The order of the 1s 4ℓ levels of charges −1, −1, +2 with masses 3, 1, ∞

Particles 1, 2 and 3 have charges −1, −1, +2 and masses 3, 1, ∞, and move in continuous space. With ħ = 1,
H = p₁²/6 + p₂²/2 − 2/r₁ − 2/r₂ + 1/r₁₂,
where r₁ and r₂ are measured from particle 3.
Without the repulsion, the fourth S, the third P°, the second D and the lowest F° levels coincide, in the shell 1s 4ℓ. The mark ° means odd parity. In all these sectors the continuum starts at E∞ = −6, the 1s energy of the pair (1, 3). Prove in which order the levels lie, by enclosing their binding energies B = E∞ − E.

Bounds and intervals are rounded outwards (lower ends down, upper ends up). So are the percentages, which come from the printed intervals.

First-order perturbation theory, which proves no order, starts from B = 0.1250000 and raises the energies by these amounts:
level | direct repulsion | B
S | 0.1217477 | 0.0032523
P° | 0.1249136 | 0.0000864
D | 0.1249995 | 0.0000005
F° | 0.1250000 | 0.0000000
It suggests the energy order S < P° < D < F°.

A proof needs an upper bound on one level to fall below a lower bound on another. Bazley's projection replaces 1/r₁₂ by the inverse of the matrix of r₁₂ on j hydrogenic states, which by Cauchy–Schwarz lowers every level. It bounds B for each level and for the next one of its sector:
level | j | B ≤ | next level's B ≤ | exponents of r₁, r₂ in its trial function
S | 16 | 0.0345 | 0.0217 | (6, 0.19) (6, 1.1) (6.9, 6.9)
P° | 14 | 0.0318 | 0.0203 | (6, 0.19) (6, 1.1) (6.9, 6.9)
D | 12 | 0.0314 | 0.0201 | (6, 0.15) (4.6, 4.6)
F° | 10 | 0.0313 | 0.0201 | (6, 0.33) (4.6, 4.6)

With ρ the bound on the next level, Temple's inequality E ≥ ⟨H⟩ − σ²/(ρ − ⟨H⟩) turns a function of small variance σ² into a lower bound, and Lehmann's method picks the best one. Rayleigh–Ritz gives the upper bound. The functions are those exponentials times angular factors and polynomials of degree up to Ω in r₁, r₂, r₁₂. Some exponents were tuned beforehand with dozens of terms, which the times leave out. Brackets give the best interval for B so far, Bazley's bound included. A level is refined, up to Ω = 11 or 380 terms, only while its interval overlaps another's, and otherwise keeps its last one.
Ω = 3 (up to 43 terms, 0.5 s): S [0.03139, 0.03445], P° [0.03086, 0.03174], D [0.03005, 0.03132], F° [0.0312479, 0.0312557]. In energy, this puts S below D and F°.
Ω = 4 (up to 89 terms, 1 s): S [0.03204, 0.03378], P° [0.03124, 0.03155], D [0.03088, 0.03132], F° [0.0312500, 0.0312522]. In energy, this puts S below P°.
Ω = 5 (up to 161 terms, 3 s): P° [0.031269, 0.031302], D [0.03116, 0.03132], F° [0.03125018, 0.03125094]. In energy, this puts P° below F°.
Ω = 6 (up to 265 terms, 10 s): P° [0.0312706, 0.0312728], D [0.031235, 0.031318], F° [0.03125019, 0.03125046]. Nothing new is decided.
Ω = 7 (up to 340 terms, 10 s): D [0.031248, 0.031318], F° [0.031250191, 0.031250273]. Nothing new is decided.

The order stays undecided for P° against D and F° against D, and is proved for every other pair. Between neighbours whose order is proved, B falls by 2.3 to 7.5% from S to P° and 0.065 to 0.073% from P° to F°. First order has every proved pair right. Upper bounds on the energies alone would have put, for example, F° below P° at Ω = 4.